Exact dimer ground states of a spin-(½, ½, ½, ½, 3/2) chain with two dimers and a lone spin per cell

Each cell n ∈ ℤ has spins aₙ, bₙ, cₙ, dₙ and fₙ of lengths ½, ½, ½, ½ and 3/2 (ħ = 1), in that order. With Tₙ = aₙ + bₙ and Uₙ = cₙ + dₙ,

H = D + λV, D = Σₙ [0.5 Tₙ² + 0.5 Uₙ²], V = Σₙ [cₙ·Tₙ + 2 aₙ·Uₙ + fₙ·Uₙ + aₙ₊₁·Uₙ].

Singlets on these dimers have energy 0. Bracket the range −λ₋ ≤ λ ≤ λ₊ in which no state is lower.

Bounds are rounded outwards (lower ones down, upper ones up), but values after ≈ are rounded to the nearest. Percentages come from the printed bounds.

If C is a spin, or a sum of spins, outside a dimer of total spin T, and has length at most ℓ, then −r T²/2 ≤ C·T ≤ ℓ T²/2, with r = 1 for ℓ = ½ and ℓ + 1 otherwise, the triplet being the worst case. H ≥ 0 as long as each dimer's term in D pays for its terms in λV.

For λ > 0, the terms of V, grouped by dimer, obey cₙ·Tₙ ≥ −Tₙ²/2 and (aₙ + fₙ + aₙ₊₁)·Uₙ + aₙ·Uₙ ≥ −(7/2 + 1) Uₙ²/2, so λ₊ ≥ 2/9. H is also the sum of the translates of

0.375 T₁² + 0.125 T₂² + 0.5 U₁² + λ[c₁·T₁ + 2 a₁·U₁ + f₁·U₁ + a₂·U₁],

which on a₁…b₂ first turns negative at |λ| = 0.2881 for total spin ½, 0.3247 for 3/2, 0.3814 for 5/2 and 0.9409 for 7/2 (and no sooner for any other), so λ₊ ≥ 0.288.

Any state with ⟨λV⟩ < 0 wins once |λ| > ⟨D⟩/|⟨V⟩|. Trial states that gained little or nothing are left out. As a product state that repeats every cell, couple b₁ + c₁ (spin 1) with a₁ to total spin ½, pointing up, so that, for example, ⟨a₁·b₁⟩ = −1/2, ⟨bᶻ₁⟩ = 1/3 and ⟨aᶻ₁⟩ = −1/6; couple f₁ with d₁ to total spin 1, pointing down, so that ⟨d₁·f₁⟩ = −5/4, ⟨fᶻ₁⟩ = −5/4 and ⟨dᶻ₁⟩ = 1/4. Per cell this has ⟨D⟩ = 13/12 and ⟨V⟩ = −223/72, so λ₊ ≤ 78/223 ≈ 0.3498. The best state of a finite run, with singlets and unpolarized lone spins elsewhere, gives λ₊ ≤ 0.3212 on a₁…f₁ (total spin ½), 0.3112 on a₁…b₂ (½), 0.3110 on a₁…d₂ (½) and 0.3108 on a₁…f₂ (1). Matrix-product states of bond dimension χ give λ₊ ≤ 1.1728/3.8040 ≤ 0.3084 (χ = 8) and 1.1522/3.7416 ≤ 0.308 (χ = 32). Sharing each term among its copies in a cluster, equally or optimally, gives these lower bounds on λ₊:

best cluster tried of each length | equal shares | optimized | short of 0.308 by | time
a₁…a₂ | 0.283 | 0.283 | 8.1% | 0.02 s
a₁…b₂ | 0.277 | 0.288 | 6.5% | 0.03 s
c₁…f₂ | 0.269 | 0.2999 | 2.6% | 0.08 s
c₁…a₃ | 0.245 | 0.3012 | 2.2% | 0.2 s
a₁…f₂ | 0.284 | 0.3039 | 1.3% | 1 s
a₁…a₃ | 0.283 | 0.3044 | 1.2% | 8 s

So 0.3044 ≤ λ₊ ≤ 0.308. The lower bound comes from the row a₁…a₃, and the upper from the state with χ = 32, by separate certificates that are not printed.

For λ < 0, the terms of −V, grouped by dimer, obey −cₙ·Tₙ ≥ −(1/2) Tₙ²/2 and −(aₙ + fₙ + aₙ₊₁)·Uₙ − aₙ·Uₙ ≥ −(5/2 + 1/2) Uₙ²/2, so λ₋ ≥ 1/3. H is also the sum of the translates of

0.5 T₂² + 0.375 U₁² + 0.125 U₂² + λ[c₂·T₂ + 2 a₂·U₂ + f₁·U₁ + a₂·U₁],

which on c₁…d₂ first turns negative at |λ| = 0.4817 for total spin ½, 0.4817 for 3/2, 0.4499 for 5/2 and 0.4293 for 7/2 (and no sooner for any other), so λ₋ ≥ 0.429.

As a product state that repeats every cell, couple a₁ + d₁ (spin 1) with b₁ to total spin ½, pointing up, so that, for example, ⟨a₁·b₁⟩ = −1/2, ⟨aᶻ₁⟩ = 1/3 and ⟨bᶻ₁⟩ = −1/6; point c₁, f₁ up. Per cell this has ⟨D⟩ = 7/6 and ⟨V⟩ = 22/9, so λ₋ ≤ 21/44 ≈ 0.4773. Finite runs give λ₋ ≤ 0.4690 on a₁…b₂ (total spin 5/2), 0.4681 on a₁…d₂ (5/2) and 0.4634 on a₁…f₂ (5). Matrix-product states give λ₋ ≤ 1.2189/2.8029 ≤ 0.4349 (χ = 4) and 1.1768/2.7180 ≤ 0.433 (χ = 8). The shares printed above for c₁…d₂ are rounded, so its optimized bound below is higher. Clusters give these lower bounds on λ₋:

best cluster tried of each length | equal shares | optimized | short of 0.433 by | time
a₁…a₂ | 0.410 | 0.410 | 5.3% | 0.02 s
c₁…d₂ | 0.3089 | 0.4294 | 0.83% | 0.02 s
c₁…f₂ | 0.414 | 0.4306 | 0.55% | 0.07 s
b₁…f₂ | 0.414 | 0.4306 | 0.55% | 0.2 s
a₁…f₂ | 0.414 | 0.4311 | 0.44% | 1 s
a₁…a₃ | 0.410 | 0.4311 | 0.44% | 7 s

So 0.4311 ≤ λ₋ ≤ 0.433. The lower bound comes from the row a₁…f₂, and the upper from the state with χ = 8, by separate certificates that are not printed.